LiHe³⁺ at a bond length of 0.6: a lower bound from the local energy of a Jastrow function, built term by term from a shortlist

Two electrons move around these fixed nuclei, with positions (x, y, z) in bohr:
  1: charge 3 at (0, 0, −0.137)
  2: charge 2 at (0, 0, 0.463)
E is the ground-state energy. In atomic units, without the constant repulsion between the nuclei, H = −∇²/2 + V, where ∇ acts on the coordinates of both electrons, u is the distance between them, and V is 1/u plus the sum over electrons and nuclei of −(charge)/(distance). Write Δ for ∇².
A variational calculation with many Gaussians gives −14.191, a little above E (computed). The task is to prove a lower bound without a basis set.

Terms that are alike share a coefficient, and are written as sums:
  Σ is over all the nuclei
  Σ_A is over nucleus 1
  Σ_B is over nucleus 2
  Σ_K is over the pair (1, 2), 0.60 apart
Inside a sum, a is an electron's distance from the first nucleus and b from the second. So |∇a| = 1 and Δa = 2/a, and c = ∇a·∇b is the cosine of the angle between the directions to the two nuclei. Also r² = x² + y² + z². A term for one electron stands for its sum over both.
Terms for both electrons depend on u and, inside a sum, on the electrons' distances a₁ and a₂ from the nucleus, on Hylleraas's coordinates s = a₁ + a₂ and t = a₁ − a₂, and on the scalar product h of their positions measured from it. In those terms p = a₁a₂, and c is instead h/p, the cosine of the angle between the electrons. Then
  |∇s|² = 2, |∇t|² = 2, |∇u|² = 2, |∇h|² = (s² + t²)/2, ∇s·∇t = 0, ∇s·∇u = s(1 − c)/u, ∇s·∇h = sc, ∇t·∇u = t(1 + c)/u, ∇t·∇h = −tc, ∇u·∇h = −u, Δs = 2s/p, Δt = −2t/p, Δu = 4/u, Δh = 0.
They may also use v = z/√(0.2 + r²), with a subscript for the electron.

The local energy of φ = exp(−S) is
  W = Hφ/φ = V + ΔS/2 − |∇S|²/2.
For any state ψ, integration by parts gives ⟨ψ|H − W|ψ⟩ = ∫|∇ψ − ψ∇φ/φ|²/2 ≥ 0, so E ≥ inf W (Barta's inequality). Here S must be finite inside the region. It may have cusps, but no kink across a surface, which would add a delta function to W. W is concave in the coefficients of S, so optimizing them is a convex problem with one constraint for each configuration, and only a few constraints are active. Adding a multiple of f to S changes W at the rate Δf/2 − ∇S·∇f. It can raise the best bound by at most its coefficient times the sum of these rates, weighted by the active constraints' Lagrange multipliers. Limits are for ε → 0⁺. Where W diverges, the constraint is that its leading coefficient is not negative, and the rates are those of that coefficient. The rates use the printed coefficients. Multipliers and optimized values are only computed. The multipliers add up to 1, apart from those where W diverges, and negligible ones are left out. “Proved” means that W ≥ the bound was verified for all configurations by interval arithmetic on boxes, with 1/r as a coordinate far away, and with each pole bounded through its coefficient. In six dimensions that is costly, so only the last S is proved. To keep it affordable, the optimization holds the coefficient of each pole at a nucleus above 0.036, and that of 1/u above 0.15. The proved bound is rounded down, and the gaps and the final percentage come from the printed energies.

Start with S = α Σ_A(a) + β Σ_B(a), a product of orbitals on all the nuclei. W's poles at the nuclei must not be negative, so α ≥ 3 and β ≥ 2. But far away all the ∇a are parallel, so |∇S|² tends to at least 50, and the best bound is only −25. S needs each cusp only near its own nucleus.

The first new term comes from a scan of logarithms and reciprocals of sums over the nuclei, with constants sized from the charges and the variational calculation. Every candidate in turn is added, with all the coefficients roughly optimized, and one is picked by how much of the gap to the computed E it closes, with a penalty for its length. The other candidates shown are sampled afterwards, favouring those that gain, but leaving out any that beat it or nearly tie.

Round 1. About 70 candidates are tried for a term γf, including these:
  f = ln(2 Σ_A(exp(−1.5a)) + Σ_B(exp(−1.5a))).
  f = ln(Σ(exp(−6a))), for which, with m for the sum, ∇m = Σ((−6 exp(−6a))∇a), Δm = Σ((36 − 12/a) exp(−6a)) and Δf = Δm/m − |∇m|²/m².
  f = ln(Σ(1/(0.5 + a²))), for which, with m for the sum, ∇m = Σ((−2a/(0.5 + a²)²)∇a), Δm = Σ(8a²/(0.5 + a²)³ − 6/(0.5 + a²)²) and Δf = Δm/m − |∇m|²/m².
  f = ln(Σ(1/(2 + a))), for which, with m for the sum, ∇m = Σ((−1/(2 + a)²)∇a), Δm = Σ(2/(2 + a)³ − 2/(a(2 + a)²)) and Δf = Δm/m − |∇m|²/m².
  f = ln(Σ(1/(2 + a)²)), for which, with m for the sum, ∇m = Σ((−2/(2 + a)³)∇a), Δm = Σ(6/(2 + a)⁴ − 4/(a(2 + a)³)) and Δf = Δm/m − |∇m|²/m².
With all the coefficients optimized again:
  f | best γ | bound
  ln(2 Σ_A(exp(−1.5a)) + Σ_B(exp(−1.5a))) | −2.7 | −15.2
  ln(Σ(exp(−6a))) | −0.23 | −16.2
  ln(Σ(1/(0.5 + a²))) | no gain (meaning under about 1% of what is left to gain)
  ln(Σ(1/(2 + a))) | −17 | −17.5
  ln(Σ(1/(2 + a)²)) | −5.7 | −16.8
Keep ln(2 Σ_A(exp(−1.5a)) + Σ_B(exp(−1.5a))), so that S = α Σ_A(a) + β Σ_B(a) + γ ln(2 Σ_A(exp(−1.5a)) + Σ_B(exp(−1.5a))).
Refined further, the optimum has γ ≈ −2.69, β ≈ −0.161 and α ≈ −0.309, and before rounding gives inf W ≈ −15.19 (computed), which leaves a gap of 1.0 to the computed E.
At the optimum, the active constraint is:
  (1) electron 1 at (0.21, 0, −0.1), 0.21 from nucleus 1; electron 2 at (−0.37, 0, 0.55), 0.38 from nucleus 2; u ≈ 0.87: multiplier 1

Later terms often gain nothing until others are there, so a larger search, which is not shown, first makes a shortlist. From about 230 simple terms, sized in the same way, it adds many to S, picking each to reduce the mean square of W's shortfall below a goal near the computed E. It then drops the least useful of them until eight are left, and repeats the adding and dropping twice more.
The later rounds go back to the S of round 1, and only decide in what order to add these terms, and when to stop. Each optimizes roughly with every unused one, then fully with the three that look best, and keeps the best of those. Their pairs are tried too, and the best pair is kept instead if it does clearly better and none of the three gains much alone. Only then are the pairs shown, without near-ties. A few other terms are drawn at random for comparison. They are never kept, and are left out if they nearly tie with the best of the three, or beat it.

Round 2. The shortlist has eight candidates for a term δf, and these look best:
  f = Σ(u/(2 + s)), Δf = Σ(4/(u(2 + s)) − 2s(1 − c)/(u(2 + s)²) − 2su/(p(2 + s)²) + 4u/(2 + s)³).
  f = Σ(u²/(0.3 + s)²), Δf = Σ(12/(0.3 + s)² − 8s(1 − c)/(0.3 + s)³ − 4su²/(p(0.3 + s)³) + 12u²/(0.3 + s)⁴).
  f = z²/(0.5 + r²)², Δf = 2/(0.5 + r²)² − 28z²/(0.5 + r²)³ + 24r²z²/(0.5 + r²)⁴.
Others, for comparison:
  f = Σ_A(u²/(2 + s)²), Δf = Σ_A(12/(2 + s)² − 8s(1 − c)/(2 + s)³ − 4su²/(p(2 + s)³) + 12u²/(2 + s)⁴).
  f = 1/(0.05 + r²), Δf = 8r²/(0.05 + r²)³ − 6/(0.05 + r²)².
  f = Σ_B(ln(0.1 + a²)), Δf = Σ_B(6/(0.1 + a²) − 4a²/(0.1 + a²)²).
With all the coefficients optimized again:
  f | rate at (1) | best δ | bound
  Σ(u/(2 + s)) | −2.3 | −0.12 | −14.98
  Σ(u²/(0.3 + s)²) | −6.1 | −0.028 | −15.04
  z²/(0.5 + r²)² | 1.1 | 0.029 | −15.17
  Σ_A(u²/(2 + s)²) | −0.51 | −0.28 | −15.06
  1/(0.05 + r²) | 56 | 0.00023 | −15.17
  Σ_B(ln(0.1 + a²)) | −1.9 | −0.025 | −15.14
Keep Σ(u/(2 + s)), so that S = α Σ_A(a) + β Σ_B(a) + γ ln(2 Σ_A(exp(−1.5a)) + Σ_B(exp(−1.5a))) + δ Σ(u/(2 + s)).
Refined further, the optimum has δ ≈ −0.129, γ ≈ −2.62, β ≈ −0.129 and α ≈ −0.196, and before rounding gives inf W ≈ −14.98 (computed), which leaves a gap of 0.79.
At the optimum, the active constraint is:
  (1) electron 1 at (0.18, 0, −0.07), 0.19 from nucleus 1; electron 2 at (0.34, 0, 0.77), 0.46 from nucleus 2; u ≈ 0.86: multiplier 1

Round 3. The shortlist has seven candidates for a term ηf, and these look best:
  f = Σ(t²/(1 + s + u)²), Δf = Σ(4/(1 + s + u)² − 4t²/(p(1 + s + u)²) − 8t²(2 + c)/(u(1 + s + u)³) − 4st²/(p(1 + s + u)³) + 12st²(1 − c)/(u(1 + s + u)⁴) + 24t²/(1 + s + u)⁴).
  f = z²/(0.5 + r²)².
  f = Σ_A(t²/(0.5 + u)), Δf = Σ_A(4/(0.5 + u) − 4t²/(p(0.5 + u)) − 4t²(2 + c)/(u(0.5 + u)²) + 4t²/(0.5 + u)³).
Others, for comparison:
  f = Σ_B(√(0.1 + a²)), Δf = Σ_B(3/√(0.1 + a²) − a²/((0.1 + a²)√(0.1 + a²))).
  f = Σ(t²u/(2 + s)²), Δf = Σ(4t²(2 + c)/(u(2 + s)²) + 4u/(2 + s)² − 4t²u/(p(2 + s)²) + 4st²(c − 1)/(u(2 + s)³) − 4st²u/(p(2 + s)³) + 12t²u/(2 + s)⁴).
  f = Σ_A(1/(0.5 + a²)), Δf = Σ_A(8a²/(0.5 + a²)³ − 6/(0.5 + a²)²).
With all the coefficients optimized again:
  f | rate at (1) | best η | bound
  Σ(t²/(1 + s + u)²) | −0.33 | −0.24 | −14.93
  z²/(0.5 + r²)² | 2.5 | 0.037 | −14.91
  Σ_A(t²/(0.5 + u)) | −4.6 | −0.065 | −14.81
  Σ_B(√(0.1 + a²)) | 0.53 | no gain
  Σ(t²u/(2 + s)²) | 0.046 | no gain
  Σ_A(1/(0.5 + a²)) | −2.7 | −0.041 | −14.90
Keep Σ_A(t²/(0.5 + u)), so that S = α Σ_A(a) + β Σ_B(a) + γ ln(2 Σ_A(exp(−1.5a)) + Σ_B(exp(−1.5a))) + δ Σ(u/(2 + s)) + η Σ_A(t²/(0.5 + u)).
Refined further, the optimum has η ≈ −0.0668, δ ≈ −0.19, γ ≈ −2.77, β ≈ −0.15 and α ≈ −0.42, and before rounding gives inf W ≈ −14.81 (computed), which leaves a gap of 0.62.
At the optimum, the active constraints are:
  (1) electron 1 at (0.15, 0.21, −0.13), 0.26 from nucleus 1; electron 2 at (0.35, 0, 0.47), 0.35 from nucleus 2; u ≈ 0.67: multiplier 1
  (2) electron 1 at (ε², 0, −0.137), on nucleus 1; electron 2 at (0.7ε, 0, 0.7ε − 0.137), on nucleus 1; u → 0: ε²W → α − 1.25γ − 3 (to three digits), multiplier 0.48

Round 4. The shortlist has six candidates for a term ζf, and these look best:
  f = Σ_K(ln(0.5 + ab)), Δf = Σ_K(2a/(b(0.5 + ab)) + 2b/(a(0.5 + ab)) + 2c/(0.5 + ab) − a²/(0.5 + ab)² − b²/(0.5 + ab)² − 2abc/(0.5 + ab)²).
  f = Σ(t²/(1 + s)²), Δf = Σ(4/(1 + s)² − 4t²/(p(1 + s)²) − 4st²/(p(1 + s)³) + 12t²/(1 + s)⁴).
  f = Σ(u²/(0.3 + s)²).
Others, for comparison:
  f = Σ_B(u/(2 + s)²), Δf = Σ_B(4/(u(2 + s)²) − 4s(1 − c)/(u(2 + s)³) − 4su/(p(2 + s)³) + 12u/(2 + s)⁴).
  f = Σ_K(a/(0.1 + b)), Δf = Σ_K(2/(a(0.1 + b)) − 2a/(b(0.1 + b)²) − 2c/(0.1 + b)² + 2a/(0.1 + b)³).
  f = Σ(t²/(2 + s + u)), Δf = Σ(4/(2 + s + u) − 4t²/(p(2 + s + u)) − 4t²(2 + c)/(u(2 + s + u)²) − 2st²/(p(2 + s + u)²) + 4st²(1 − c)/(u(2 + s + u)³) + 8t²/(2 + s + u)³).
With all the coefficients optimized again:
  f | rates at (1), (2) | weighted sum | best ζ | bound
  Σ_K(ln(0.5 + ab)) | 0.022, 1.2 | 0.60 | 0.21 | −14.72
  Σ(t²/(1 + s)²) | 0.67, 0 | 0.67 | 0.12 | −14.74
  Σ(u²/(0.3 + s)²) | 2.2, 0 | 2.2 | 0.093 | −14.69
  Σ_B(u/(2 + s)²) | −0.018, 0 | −0.018 | −0.97 | −14.81
  Σ_K(a/(0.1 + b)) | 2.8, 1.4 | 3.5 | 0.0020 | −14.81
  Σ(t²/(2 + s + u)) | 0.53, 0 | 0.53 | 0.034 | −14.80
Keep Σ(u²/(0.3 + s)²), so that S = α Σ_A(a) + β Σ_B(a) + γ ln(2 Σ_A(exp(−1.5a)) + Σ_B(exp(−1.5a))) + δ Σ(u/(2 + s)) + η Σ_A(t²/(0.5 + u)) + ζ Σ(u²/(0.3 + s)²).
Refined further, the optimum has ζ ≈ 0.0939, η ≈ −0.0712, δ ≈ −0.478, γ ≈ −2.72, β ≈ −0.144 and α ≈ −0.354, and before rounding gives inf W ≈ −14.69 (computed), which leaves a gap of 0.50.
At the optimum, the active constraints are:
  (1) electron 1 at (0.25, 0, −0.08), 0.26 from nucleus 1; electron 2 at (0.29, 0, 0.41), 0.29 from nucleus 2; u ≈ 0.49: multiplier 0.33
  (2) electron 1 at (0.25, 0, −0.08), 0.26 from nucleus 1; electron 2 at (−0.27, 0, 0.45), 0.27 from nucleus 2; u ≈ 0.74: multiplier 0.34
  (3) electron 1 at (0.35, 0, −0.02), 0.37 from nucleus 1; electron 2 at (−1/ε, 0, −0.1/ε), far away: multiplier 0.33
  (4) electron 1 at (ε, 0, −0.137), on nucleus 1; electron 2 at (0.22, 0, −0.15), 0.22 from nucleus 1; u ≈ 0.22: εW → α − 1.25γ − 0.0447δ − 0.612η − 0.689ζ − 3 (to three digits), multiplier 0.68
  (5) electron 1 at (ε², 0, −0.137), on nucleus 1; electron 2 at (0.9ε, 0, −0.137 − 0.5ε), on nucleus 1; u → 0: ε²W → α − 1.25γ − 3 (to three digits), multiplier 0.44

Round 5. The shortlist has five candidates for a term κf, and these look best:
  f = (v₁ − v₂)²/(0.5 + u).
  f = z²/(0.5 + r²)².
  f = Σ_K(ln(0.5 + ab)).
Others, for comparison:
  f = 1/Σ(1/(0.2 + a)), for which, with m for the sum, ∇m = Σ((−1/(0.2 + a)²)∇a), Δm = Σ(2/(0.2 + a)³ − 2/(a(0.2 + a)²)) and Δf = 2|∇m|²/m³ − Δm/m².
  f = Σ_B(t²/(2 + s + u)), Δf = Σ_B(4/(2 + s + u) − 4t²/(p(2 + s + u)) − 4t²(2 + c)/(u(2 + s + u)²) − 2st²/(p(2 + s + u)²) + 4st²(1 − c)/(u(2 + s + u)³) + 8t²/(2 + s + u)³).
  f = Σ_B(t²/(0.3 + s + u)), Δf = Σ_B(4/(0.3 + s + u) − 4t²/(p(0.3 + s + u)) − 4t²(2 + c)/(u(0.3 + s + u)²) − 2st²/(p(0.3 + s + u)²) + 4st²(1 − c)/(u(0.3 + s + u)³) + 8t²/(0.3 + s + u)³).
  f = Σ_A(u²/(2 + s)), Δf = Σ_A(12/(2 + s) − 4s(1 − c)/(2 + s)² − 2su²/(p(2 + s)²) + 4u²/(2 + s)³).
With all the coefficients optimized again:
  f | rates at (1), (2), (3), (4), (5) | weighted sum | best κ | bound
  (v₁ − v₂)²/(0.5 + u) | −4.8, −0.85, 0, 0, 0 | −1.9 | −0.0087 | −14.68
  z²/(0.5 + r²)² | 0.87, 0.30, 2.6, 0, 0 | 1.2 | 0.020 | −14.67
  Σ_K(ln(0.5 + ab)) | 1.3, 1.7, −0.61, 1.2, 1.2 | 2.1 | 0.19 | −14.55
  1/Σ(1/(0.2 + a)) | 0.11, 0.30, −2.2, 0.64, 0.64 | 0.13 | 0.24 | −14.67
  Σ_B(t²/(2 + s + u)) | 0.395, 0.387, −0.784, 0, 0 | 0.0032 | no gain
  Σ_B(t²/(0.3 + s + u)) | 0.69, 0.79, −0.78, 0, 0 | 0.24 | no gain
  Σ_A(u²/(2 + s)) | 1.7, −0.60, −9.6, −0.0099, 0 | −2.8 | −0.022 | −14.66
Keep Σ_K(ln(0.5 + ab)), so that S = α Σ_A(a) + β Σ_B(a) + γ ln(2 Σ_A(exp(−1.5a)) + Σ_B(exp(−1.5a))) + δ Σ(u/(2 + s)) + η Σ_A(t²/(0.5 + u)) + ζ Σ(u²/(0.3 + s)²) + κ Σ_K(ln(0.5 + ab)).
Refined further, the optimum has κ ≈ 0.192, ζ ≈ 0.106, η ≈ −0.0981, δ ≈ −0.523, γ ≈ −2.35, β ≈ −0.0677 and α ≈ −0.127, and before rounding gives inf W ≈ −14.55 (computed), which leaves a gap of 0.36.
At the optimum, the active constraints are:
  (1) electron 1 at (0.37, 0, −0.14), 0.37 from nucleus 1; electron 2 at (0.42, 0, 0.46), 0.42 from nucleus 2; u ≈ 0.60: multiplier 0.53
  (2) electron 1 at (0.21, 0, −0.04), 0.23 from nucleus 1; electron 2 at (−0.29, 0, 0.65), 0.35 from nucleus 2; u ≈ 0.85: multiplier 0.37
  (3) electron 1 at (0, 0, 0.03), 0.17 from nucleus 1; electron 2 at (0, 0, −0.5), 0.36 from nucleus 1; u ≈ 0.53: multiplier 0.08
  (4) electron 1 at (0, 0, 0.29), 0.17 from nucleus 2; electron 2 at (0, 0, −0.42), 0.28 from nucleus 1; u ≈ 0.71: multiplier 0.02
  (5) electron 1 at (0.677ε, 0.001ε, 0.463 − 0.735ε), on nucleus 2; electron 2 at (0.677ε, 0, 0.463 − 0.736ε), on nucleus 2; u → 0: εW → 2β − 1.66γ + 1150δ + 2.4κ + 703 (to three digits), multiplier 0.00016
  (6) electron 1 at (ε², 0, −0.137), on nucleus 1; electron 2 at (0.8ε, 0, −0.137 − 0.6ε), on nucleus 1; u → 0: ε²W → α − 1.25γ + 1.2κ − 3 (to three digits), multiplier 0.75

Round 6. The shortlist has four candidates for a term νf, and these look best:
  f = Σ(t²/(1 + s + u)²).
  f = Σ(t²/(1 + s)²).
  f = (v₁ − v₂)²/(0.5 + u).
Another, for comparison:
  f = Σ_A(t²/((1 + s)²(1 + u))), Δf = Σ_A(4/((1 + s)²(1 + u)) − 4t²/(p(1 + s)²(1 + u)) − 4t²(2 + c)/(u(1 + s)²(1 + u)²) + 4t²/((1 + s)²(1 + u)³) − 4st²/(p(1 + s)³(1 + u)) + 4st²(1 − c)/(u(1 + s)³(1 + u)²) + 12t²/((1 + s)⁴(1 + u))).
With all the coefficients optimized again:
  f | rates at (1), (2), (3), (4), (5), (6) | weighted sum | best ν | bound
  Σ(t²/(1 + s + u)²) | 0.40, 0.20, −0.64, −1.1, 0, 0 | 0.21 | 0.037 | −14.546
  Σ(t²/(1 + s)²) | 0.86, 0.37, −0.84, −1.7, 0, 0 | 0.49 | 0.026 | −14.541
  (v₁ − v₂)²/(0.5 + u) | −4.2, 1.0, −12, −20, 0, 0 | −3.2 | −0.0077 | −14.540
  Σ_A(t²/((1 + s)²(1 + u))) | 0.22, −0.15, 0.019, 0.53, 0, 0 | 0.073 | no gain
Some pairs, as νf + τg:
  f | g | best ν, τ | bound
  (v₁ − v₂)²/(0.5 + u) | Σ(t²/(1 + s + u)²) | −0.0085, 0.073 | −14.53
  Σ(t²/(1 + s)²) | Σ(t²/(1 + s + u)²) | 0.16, −0.20 | −14.53
  (v₁ − v₂)²/(0.5 + u) | Σ(t²/(1 + s)²) | −0.0096, 0.066 | −14.52
Keep (v₁ − v₂)²/(0.5 + u) and Σ(t²/(1 + s)²), so that S = α Σ_A(a) + β Σ_B(a) + γ ln(2 Σ_A(exp(−1.5a)) + Σ_B(exp(−1.5a))) + δ Σ(u/(2 + s)) + η Σ_A(t²/(0.5 + u)) + ζ Σ(u²/(0.3 + s)²) + κ Σ_K(ln(0.5 + ab)) + ν(v₁ − v₂)²/(0.5 + u) + τ Σ(t²/(1 + s)²).
Refined further, the optimum has τ ≈ 0.0637, ν ≈ −0.00952, κ ≈ 0.18, ζ ≈ 0.0965, η ≈ −0.11, δ ≈ −0.503, γ ≈ −2.39, β ≈ −0.0661 and α ≈ −0.161, and before rounding gives inf W ≈ −14.52 (computed), which leaves a gap of 0.33.
At the optimum, the active constraints are:
  (1) electron 1 at (0.32, 0, 0.41), 0.32 from nucleus 2; electron 2 at (0.61, 0, −0.15), 0.61 from nucleus 1; u ≈ 0.63: multiplier 0.46
  (2) electron 1 at (0.13, 0, −0.03), 0.17 from nucleus 1; electron 2 at (−0.42, 0, −0.26), 0.44 from nucleus 1; u ≈ 0.60: multiplier 0.2
  (3) electron 1 at (0.19, 0, −0.02), 0.22 from nucleus 1; electron 2 at (−0.41, 0, 0.67), 0.46 from nucleus 2; u ≈ 0.91: multiplier 0.2
  (4) electron 1 at (0.28, 0, −0.07), 0.29 from nucleus 1; electron 2 at (0.78, 0, 0.25), 0.81 from nucleus 2; u ≈ 0.59: multiplier 0.14
  (5) electron 1 at (ε, 0, 0.463), on nucleus 2; electron 2 at (0.29, 0, 0.93), 0.55 from nucleus 2; u ≈ 0.55: εW → β − 0.827γ − 0.0846δ − 0.985ζ + 1.2κ − 0.62τ − 2 (to three digits), multiplier 0.35
  (6) electron 1 at (ε², 0, −0.137), on nucleus 1; electron 2 at (0.8ε, 0, −0.137 − 0.6ε), on nucleus 1; u → 0: ε²W → α − 1.25γ + 1.2κ − 3 (to three digits), multiplier 0.81

Round 7. The shortlist has two candidates for a term ξf:
  f = z²/(0.5 + r²)².
  f = Σ(t²/(1 + s + u)²).
Others, for comparison:
  f = Σ_B(t²/(2 + s)³), Δf = Σ_B(4/(2 + s)³ − 4t²/(p(2 + s)³) − 6st²/(p(2 + s)⁴) + 24t²/(2 + s)⁵).
  f = ln(Σ(1/(0.2 + a))), for which, with m for the sum, ∇m = Σ((−1/(0.2 + a)²)∇a), Δm = Σ(2/(0.2 + a)³ − 2/(a(0.2 + a)²)) and Δf = Δm/m − |∇m|²/m².
With all the coefficients optimized again:
  f | rates at (1), (2), (3), (4), (5), (6) | weighted sum | best ξ | bound
  z²/(0.5 + r²)² | −0.53, 3.7, 2.7, 3.4, 0, 0 | 1.5 | 0.032 | −14.50
  Σ(t²/(1 + s + u)²) | 0.11, −0.098, 0.033, −0.13, −0.31, 0 | −0.089 | −0.14 | −14.51
  Σ_B(t²/(2 + s)³) | 0.0092, −0.011, 0.088, 0.035, −0.088, 0 | −0.0063 | no gain
  ln(Σ(1/(0.2 + a))) | 4.0, −1.0, 2.0, 4.0, −4, −4.0 | −2.0 | −0.011 | −14.51
One pair, as ξf + θg:
  f | g | best ξ, θ | bound
  z²/(0.5 + r²)² | Σ(t²/(1 + s + u)²) | 0.042, −0.46 | −14.45
Keep z²/(0.5 + r²)² and Σ(t²/(1 + s + u)²), so that S = α Σ_A(a) + β Σ_B(a) + γ ln(2 Σ_A(exp(−1.5a)) + Σ_B(exp(−1.5a))) + δ Σ(u/(2 + s)) + η Σ_A(t²/(0.5 + u)) + ζ Σ(u²/(0.3 + s)²) + κ Σ_K(ln(0.5 + ab)) + ν(v₁ − v₂)²/(0.5 + u) + τ Σ(t²/(1 + s)²) + ξz²/(0.5 + r²)² + θ Σ(t²/(1 + s + u)²).
Refined further, the optimum has θ ≈ −0.452, ξ ≈ 0.0425, τ ≈ 0.324, ν ≈ −0.0277, κ ≈ 0.107, ζ ≈ 0.0888, η ≈ −0.102, δ ≈ −0.51, γ ≈ −2.61, β ≈ −0.112 and α ≈ −0.345, and before rounding gives inf W ≈ −14.453 (computed), which leaves a gap of 0.26.

With the coefficients rounded one at a time, optimizing the rest again, and with room left for the interval arithmetic,
  S = −0.363 Σ_A(a) − 0.118 Σ_B(a) − 2.63 ln(2 Σ_A(exp(−1.5a)) + Σ_B(exp(−1.5a))) − 0.492 Σ(u/(2 + s)) − 0.1 Σ_A(t²/(0.5 + u)) + 0.08 Σ(u²/(0.3 + s)²) + 0.1 Σ_K(ln(0.5 + ab)) − 0.028(v₁ − v₂)²/(0.5 + u) + 0.35 Σ(t²/(1 + s)²) + 0.043z²/(0.5 + r²)² − 0.5 Σ(t²/(1 + s + u)²)
is proved to give E ≥ −14.48. Without the electrons' repulsion the energy would be −16.072 (computed), so the bound recovers about 85% of what the repulsion adds.